Magnetization steps of spins 1/2 on a polyhedron of 12 triangles and 4 quadrilaterals

All 12 sites have spin s = 1/2. H = Σ J Sᵢ·Sⱼ over 26 bonds:
J = 1 on the path 1–2–…–12, 1–3, 1–6, 2–6, 2–9, 3–5, 3–6, 3–12, 4–6, 5–11, 7–9, 7–11, 8–11, 9–11, 9–12, 10–12
Bound the lowest energy E(S) of each total spin. With M the total Sᶻ, which M are provably the ground state's in H − hM?

Bounds on E(S) are rounded outwards (lower ones down, upper ones up), and the largest ε is rounded up. Gaps, steps and percentages come from the printed numbers.

The polarized state has E(6) = 26×0.25 = 6.5. A magnon Σ uᵢS⁻ᵢ lowers this by ε if εuᵢ = Σⱼ J sⱼ(uᵢ − uⱼ). Here Σⱼ J sⱼ is 1.5 on {1,4,8,10}, 2 on {2,5,7,12} and 3 on {3,6,9,11}, which leads to ε(ε² − 6ε + 33/4)(ε³ − 6ε² + (41/4)ε − 4)(ε³ − 7ε² + (59/4)ε − 37/4)² = 0. The largest ε is the top root of ε² − 6ε + 33/4, just under 3.8661. Magnons are bosons whose hard cores and SᶻSᶻ repulsion (J > 0) only raise the energy, so E(6 − k) ≥ 6.5 − 3.8661k, and ε is the saturation field.

For S = 2, split H − M into solvable pieces and their symmetry images, whose minima add up to a lower bound. S(A) sums the spins on the sites A, and a ⊗ b → c gives the sizes of two spins and of their sum. M′ is a piece's own M:
  0.5 S₁·S₂ − 0.5M′ is least at 1/2 ⊗ 1/2 → 0: 0.5×(−0.75) − 0.5×0 = −0.375; likewise S₄·S₅, S₇·S₈ and S₁₀·S₁₂
  0.25 S₃·S(1,2,4,12) is least at 1/2 ⊗ 2 → 3/2: 0.25×(−1.5) = −0.375 [8 images]
  0.25 S(1,2,3,6)² − 0.5M′ is least at spin 0: 0.25×0 − 0.5×0 = 0; likewise S(3,4,5,6)², S(7,8,9,11)² and S(9,10,11,12)²
  0.25 S(2,7)·S(6,9) is least at 1 ⊗ 1 → 0: 0.25×(−2) = −0.5; likewise S(2,12)·S(3,9), S(3,11)·S(5,12) and S(5,7)·S(6,11)
Bonds in several pieces get their full J: 2×0.5 = 1 on 1–2, 3–6; 0.5 + 2×0.25 = 1 on 1–3, 2–3; 4×0.25 = 1 on 2–9 (and bonds equivalent by symmetry). The pieces' fields total 2×0.5 = 1 on every site. Subtract the squares' s(s+1) terms, 3. The sum is −4×0.375 − 8×0.375 − 4×0.5 − 3 = −9.5, so at M = S, E(S) ≥ −9.5 + S.

A moment bound minimizes ⟨H⟩ requiring only ⟨O†O⟩ ≥ 0 for spin polynomials O of a given degree (at degree 3, scalars and vectors on connected sites), and that S² acts as S(S+1) in the moments used. From degree 2 it also uses two facts about a sector's lowest state: ⟨[H, Sᵢ·Sⱼ×Sₖ]⟩ = 0, and ⟨[O, [H, O]]⟩ ≥ 0 for O = Σ c Sᵢ·Sⱼ. At S = 2 the sizes are 15 (<0.1 s), 243 (0.3 s) and 1321 (2 s) moments. Certified bounds on E(S), with the pieces retuned for each S:
S | multiplets | magnons ≥ | pieces ≥ | degree 1 ≥ | degree 2 ≥ | degree 3 ≥ | trial ≤
5 | 11 | 2.633 | 2.300 | −5.032 | 2.606 | 2.633 | 2.634
4 | 54 | −1.233 | −1.900 | −8.079 | −0.808 | −0.742 | −0.738
3 | 154 | −5.099 | −5.167 | −10.501 | −3.492 | −3.425 | −3.407
2 | 275 | −8.965 | −7.500 | −10.397 | −5.470 | −5.447 | −5.443
1 | 297 | −12.831 | −8.500 | −10.069 | −5.666 | −5.508 | −5.462
0 | 132 | −16.697 | −8.500 | −9.210 | −5.704 | −5.598 | −5.589

Relative to the spectrum's width, about 6.5 + 5.589 = 12.089, the worst gaps to the trial energies are 92% for magnons (at S = 0), 25% for pieces (at S = 1), 63% for degree 1 (at S = 5), 1.7% for degree 2 (at S = 1) and 0.38% for degree 3 (at S = 1).

M = S is lowest wherever its trial energy − hS is below the lower bound − hS′ of every other spin S′. That proves these steps below saturation, with their ends rounded inwards:
  M = 0 between h = 0 and (−5.447 + 5.589)/2 = 0.071
  M = 2 between h = (−5.443 + 5.598)/2 ≈ 0.078 and −3.425 + 5.443 = 2.018
  M = 3 between h = −3.407 + 5.447 = 2.04 and −0.742 + 3.407 = 2.665
  M = 4 between h = −0.738 + 3.425 = 2.687 and 2.633 + 0.738 = 3.371
  M = 5 between h = 2.634 + 0.742 = 3.376 and 6.5 − 2.634 = 3.866
The widest of these, at 1/3 of the full M, spans 50% of the saturation field. With the upper and lower bounds swapped, the same test shows that S = 1 is never lowest at any h ≥ 0.